Solvable potentials from below for a quadratic-plus-sextic potential in four dimensions

(a) A particle in four dimensions has H = −∇² + V with V = r⁶/4 + 4r² (ħ²/2m = 1). E₀ < E₁ < … are its levels with angular momentum ℓ = 1. Bound the first levels from below, each by its own solvable potential, and enclose the spacing E₁ − E₀.
(b) As in (a), with V = r⁶/2 + 4r².

Bounds are rounded outwards (lower ones down, upper ones up). Percentages and bounds on E₁ − E₀ come from the rounded numbers as printed.

(a) Writing ψ = rYf(r), with Y a spherical harmonic, makes f a radial function in 6 dimensions, with ∇²f = f″ + 5f′/r and weight r⁵.

By the min–max principle, V ≥ V₀ + C everywhere puts each level at least C above the matching level of V₀. The best V₀ can differ for each n.

Level n = 0. The harmonic potential V₀ = 49r²/9 has levels eₙ = (7/3)(4n + 6). Since
  V − V₀ + 11/8 = r⁶/4 − 13r²/9 + 11/8 = (1/4)r²(r² − 4/3)² + (2/3)(r² − 17/12)² + 1/27 ≥ 0
min–max gives E₀ ≥ 14 − 11/8 = 101/8.

Level n = 1. The harmonic potential V₀ = 25r²/4 has levels eₙ = (5/2)(4n + 6). Since
  V − V₀ + 8/3 = r⁶/4 − 9r²/4 + 8/3 = (1/4)r²(r² − 2)² + (r² − 13/8)² + 5/192 ≥ 0
min–max gives E₁ ≥ 25 − 8/3 = 67/3.

Level n = 2. The harmonic potential V₀ = 9r² has levels eₙ = 3(4n + 6). Since
  V − V₀ + 69/8 = r⁶/4 − 5r² + 69/8 = (r² − 8/3)²(r²/4 + 1/3) + (r² − 5/2)² + 1/216 ≥ 0
min–max gives E₂ ≥ 42 − 69/8 = 267/8.

Upper bounds. The eigenvalues of H on any two-dimensional subspace, its Ritz values, lie above E₀ and E₁ in turn. Take φ = r^(1/3) e^(−3r²/2) and the orthogonal χ = (r² − 10/9)φ. Matrix elements are taken as (g, Hh) = ∫(g′h′ + Vgh). Averaging over the normalized φ², ⟨rⁿ⁺²⟩/⟨rⁿ⟩ = (3n + 20)/18, so ⟨1/r²⟩ = 9/7, ⟨r²⟩ = 10/9, ⟨r⁴⟩ = 130/81, ⟨r⁶⟩ = 2080/729, ⟨r⁸⟩ = 39520/6561 and ⟨r¹⁰⟩ = 869440/59049. Then
  (φ, Hφ) = ⟨r⁶/4 + 13r² − 2 + 1/(9r²)⟩ = 520/729 + 130/9 − 2 + 1/7 = 67873/5103
  (φ, Hχ) = ⟨r⁸/4 − 5r⁶/18 + 13r⁴ − 202r²/9 + 3 − 10/(81r²)⟩ = 9880/6561 − 5200/6561 + 1690/81 − 2020/81 + 3 − 10/63 = −2651/5103
  (χ, Hχ) = ⟨r¹⁰/4 − 5r⁸/9 + 1078r⁶/81 − 386r⁴/9 + 3181r²/81 − 340/81 + 100/(729r²)⟩ = 217360/59049 − 197600/59049 + 2242240/59049 − 50180/729 + 31810/729 − 340/81 + 100/567 = 1252030/137781
  ‖χ‖² = ⟨r⁴ − 20r²/9 + 100/81⟩ = 130/81 − 200/81 + 100/81 = 10/27
The Ritz values solve (E − 67873/5103)(E − 125203/5103) = 7027801/9644670, so E₀ ≤ 96538/5103 − √((455/81)² + 7027801/9644670) < 13.24 and E₁ ≤ 96538/5103 + √((455/81)² + 7027801/9644670) < 24.60.

So 12.62 ≤ E₀ ≤ 13.24 and 22.33 ≤ E₁ ≤ 24.60, which gives 9.09 ≤ E₁ − E₀ ≤ 11.98. Numerically (not certified) the levels are 13.210, 24.479 and 37.600, so the lower bounds 12.62, 22.33 and 33.37 miss by 5.2%, 19% and 38% of the first spacing.

(b) Level n = 0. The harmonic potential V₀ = 25r²/4 has levels eₙ = (5/2)(4n + 6). Since
  V − V₀ + 15/8 = r⁶/2 − 9r²/4 + 15/8 = (r² − 4/3)²(r²/2 + 1/3) + (r² − 9/8)² + 29/1728 ≥ 0
min–max gives E₀ ≥ 15 − 15/8 = 105/8.

Level n = 1. The harmonic potential V₀ = 9r² has levels eₙ = 3(4n + 6). Since
  V − V₀ + 49/8 = r⁶/2 − 5r² + 49/8 = (1/2)r²(r² − 2)² + 2(r² − 7/4)² ≥ 0
min–max gives E₁ ≥ 30 − 49/8 = 191/8.

Level n = 2. With the same comparison to V₀ = 9r², min–max gives E₂ ≥ 42 − 49/8 = 287/8.

Upper bounds. Take φ = √r·e^(−7r²/4) and the orthogonal χ = (r² − 1)φ. Averaging over the normalized φ², ⟨rⁿ⁺²⟩/⟨rⁿ⟩ = (n + 7)/7, so ⟨1/r²⟩ = 7/5, ⟨r²⟩ = 1, ⟨r⁴⟩ = 9/7, ⟨r⁶⟩ = 99/49, ⟨r⁸⟩ = 1287/343 and ⟨r¹⁰⟩ = 19305/2401. Then
  (φ, Hφ) = ⟨r⁶/2 + 65r²/4 − 7/2 + 1/(4r²)⟩ = 99/98 + 65/4 − 7/2 + 7/20 = 3457/245
  (φ, Hχ) = ⟨r⁸/2 − r⁶/2 + 65r⁴/4 − 107r²/4 + 19/4 − 1/(4r²)⟩ = 1287/686 − 99/98 + 585/28 − 107/4 + 19/4 − 7/20 = −1014/1715
  (χ, Hχ) = ⟨r¹⁰/2 − r⁸ + 67r⁶/4 − 50r⁴ + 87r²/2 − 6 + 1/(4r²)⟩ = 19305/4802 − 1287/343 + 6633/196 − 450/7 + 87/2 − 6 + 7/20 = 92128/12005
  ‖χ‖² = ⟨r⁴ − 2r² + 1⟩ = 9/7 − 2 + 1 = 2/7
The Ritz values solve (E − 3457/245)(E − 46064/1715) = 514098/420175, so E₀ ≤ 70263/3430 − √((4373/686)² + 514098/420175) < 14.02 and E₁ ≤ 70263/3430 + √((4373/686)² + 514098/420175) < 26.96.

So 13.12 ≤ E₀ ≤ 14.02 and 23.87 ≤ E₁ ≤ 26.96, which gives 9.85 ≤ E₁ − E₀ ≤ 13.84. Numerically (not certified) the levels are 13.964, 26.761 and 41.889, so the lower bounds 13.12, 23.87 and 35.87 miss by 6.6%, 23% and 47% of the first spacing.